A quantum dot of 17 unit cubes in three layers

Layer 1:
· · A ·
B C D ·
E F · ·

Layer 2:
· · G H
I J K ·
L M · ·

Layer 3:
· · · ·
N O P Q
· · · ·

Layers are stacked along z, with x to the right and y up the page. Bound the lowest eigenvalue λ of the continuum −∇² in the union of A to Q, with ψ = 0 on its surface. How is the kinetic energy shared between the directions?

Bounds, including the ranges in percent, are rounded outwards (lower ones down, upper ones up). Gaps and those ranges come from the printed bounds.

Enlarging the dot lowers λ, so the enclosing 4×3×3 box gives λ ≥ π²(1/16 + 1/9 + 1/9) ≥ 2.810. The ball of the same volume 17, with a radius just under 1.5951, lies lower too (Faber–Krahn), so λ ≥ π²/1.5951² ≥ 3.879. Along a wall-to-wall chord of length ℓ, the kinetic energy is at least π²/ℓ² per unit probability. Summed over the axis-parallel chords through a point, 1/ℓ² is 1/9 + 1/9 + 1/4 = 17/36 in B, C, D, I, J and K; 1/4 + 1/4 + 1/4 = 3/4 in E, F, G, L and M; 1/16 + 1/9 + 1 = 169/144 in N, O and P; 1/4 + 1/4 + 1 = 3/2 in A; 1/16 + 1 + 1 = 33/16 in Q; 1/4 + 1 + 1 = 9/4 in H. So λ ≥ 17π²/36 ≥ 4.660.

A plane section, which costs at least its own lowest level (certified separately), can replace two of the chords. Each cube then pays for its section and for the chord normal to it.

normal | sections and their lower bounds | a cheapest cube | λ ≥
x | ADGKP, BEILN, CFJMO 4.69; H, Q 19.73 | N: 4.69 + π²/16 | 5.30
y | BCDIJKNOPQ 2.17; EFLM 4.93; AGH 9.58 | B: 2.17 + π²/4 | 4.63
z | GHIJKLM, ABCDEF 4.66; NOPQ 10.48 | B: 4.66 + π²/9 | 5.75

The inscribed 2×2×2 box BCEFIJLM gives λ ≤ 3π²/4 ≤ 7.403. A better trial state mixes the normalized ground states of two boxes, each extended by zero: u₁ on BCEFIJLM (2×2×2, level 7.403) and u₂ on BCDIJKNOP (3×1×3, level 12.07). Where they overlap, (∫uᵢuⱼ, ∫∇uᵢ·∇uⱼ) is (0.394, 1.84) for u₁u₂. These are rounded to the safe side, and ψ = 5u₁ + u₂ has ∫ψ² ≥ 29.94 and ∫|∇ψ|² ≤ 215.545, so λ ≤ 7.200.

Hersch's method gives each shared face its own number p, and adds p∫ψ² over that face to the energy on one side and −p∫ψ² on the other, which changes nothing in total. Each cube then separates into intervals with these Robin coefficients at their ends (∞ at walls), and λ is at least the lowest cube's level. The table gives each interval's two coefficients and its ground state, with rounded constants and coordinates measured within the cube, and adds up the exact levels, each rounded down.

cube | x ends: ground state | y | z | level ≥
A | (∞, ∞): sin(πx) | (−2, ∞): sinh(1.92(1−y)) | (∞, −0.8): sin(0.759z) | 9.86 − 3.67 + 0.57 = 6.76
B | (∞, −0.2): sin(1.43x) | (−0.1, ∞): sin(1.50(1−y)) | (∞, −0.1): sin(1.50z) | 2.05 + 2.26 + 2.26 = 6.57
C | (0.2, 1.2): cos(1.04x − 0.19) | (0.5, ∞): sin(1.84(1−y)) | (∞, −0.2): sin(1.43z) | 1.09 + 3.37 + 2.05 = 6.51
D | (−1.2, ∞): sinh(0.790(1−x)) | (∞, 2): sin(2.29y) | (∞, −0.3): sin(1.35z) | −0.63 + 5.23 + 1.82 = 6.42
E | (∞, −0.3): sin(1.35x) | (∞, 0.1): sin(1.63y) | (∞, −0.2): sin(1.43z) | 1.82 + 2.66 + 2.05 = 6.53
F | (0.3, ∞): sin(1.74(1−x)) | (∞, −0.5): sin(1.17y) | (∞, −0.2): sin(1.43z) | 3.03 + 1.35 + 2.05 = 6.43
G | (∞, 3.6): sin(2.53x) | (−2, ∞): sinh(1.92(1−y)) | (0.8, ∞): sin(1.96(1−z)) | 6.39 − 3.67 + 3.83 = 6.55
H | (−3.6, ∞): sinh(3.59(1−x)) | (∞, ∞): sin(πy) | (∞, ∞): sin(πz) | −12.93 + 9.86 + 9.86 = 6.79
I | (∞, −0.2): sin(1.43x) | (0.3, ∞): sin(1.74(1−y)) | (0.1, 2.3): sin(1.18(1−z) + 0.47) | 2.05 + 3.03 + 1.39 = 6.47
J | (0.2, 1.1): cos(1.02x − 0.19) | (0.8, ∞): sin(1.96(1−y)) | (0.2, 2.2): sin(1.22(1−z) + 0.51) | 1.03 + 3.83 + 1.49 = 6.35
K | (−1.1, ∞): sinh(0.553(1−x)) | (∞, 2): sin(2.29y) | (0.3, 1.8): cos(1.22z − 0.24) | −0.31 + 5.23 + 1.48 = 6.40
L | (∞, −0.3): sin(1.35x) | (∞, −0.3): sin(1.35y) | (0.2, ∞): sin(1.69(1−z)) | 1.82 + 1.82 + 2.85 = 6.49
M | (0.3, ∞): sin(1.74(1−x)) | (∞, −0.8): sin(0.759y) | (0.2, ∞): sin(1.69(1−z)) | 3.03 + 0.57 + 2.85 = 6.45
N | (∞, −0.4): sin(1.26x) | (∞, ∞): sin(πy) | (−2.3, ∞): sinh(2.25(1−z)) | 1.59 + 9.86 − 5.06 = 6.39
O | (0.4, 0.9): cos(1.06x − 0.36) | (∞, ∞): sin(πy) | (−2.2, ∞): sinh(2.14(1−z)) | 1.12 + 9.86 − 4.58 = 6.40
P | (−0.9, 3.6): sinh(0.535(1−x) + 0.15) | (∞, ∞): sin(πy) | (−1.8, ∞): sinh(1.68(1−z)) | −0.29 + 9.86 − 2.82 = 6.75
Q | (−3.6, ∞): sinh(3.59(1−x)) | (∞, ∞): sin(πy) | (∞, ∞): sin(πz) | −12.93 + 9.86 + 9.86 = 6.79

Hence λ ≥ 6.35, set by J, which beats the planes' 5.75. Subdividing tightens this. Each row below uses the optimal p on its grid for the lower bound, and Rayleigh–Ritz with piecewise triquadratic functions for the upper one. Graded parts grow as 1:3:5 from both ends.

parts per side | numbers p | functions | lower | upper | gap/upper | time
1 | 25 | 53 | 6.46 | 6.99 | 7.6% | 10 ms
2 equal | 304 | 715 | 6.66 | 6.91 | 3.6% | 60 ms
4 equal | 2848 | 7127 | 6.77 | 6.88 | 1.6% | 0.9 s
4 graded | 2848 | 7127 | 6.799 | 6.874 | 1.1% | 0.9 s
6 graded | 10080 | 25763 | 6.832 | 6.870 | 0.55% | 9.6 s

Let T be the ground state's kinetic energy along one axis. Multiplying that term by t is the same as dividing lengths along the axis by √t, and the new level is at most 6.870 + (t − 1)T.

axis | t | lower | upper | hence
x | 0.64 | 6.076 | 6.134 | T ≤ 2.21
x | 1.44 | 7.637 | 7.734 | T ≥ 1.74
y | 0.64 | 5.698 | 5.780 | T ≤ 3.26
y | 1.44 | 8.004 | 8.072 | T ≥ 2.57
z | 0.64 | 6.064 | 6.125 | T ≤ 2.24
z | 1.44 | 7.649 | 7.744 | T ≥ 1.77

With 6.832 ≤ λ ≤ 6.870, T is 25% to 33% of λ along x (the best trial state has 29.2%), 37% to 48% of λ along y (the best trial state has 41.3%) and 25% to 33% of λ along z (the best trial state has 29.5%).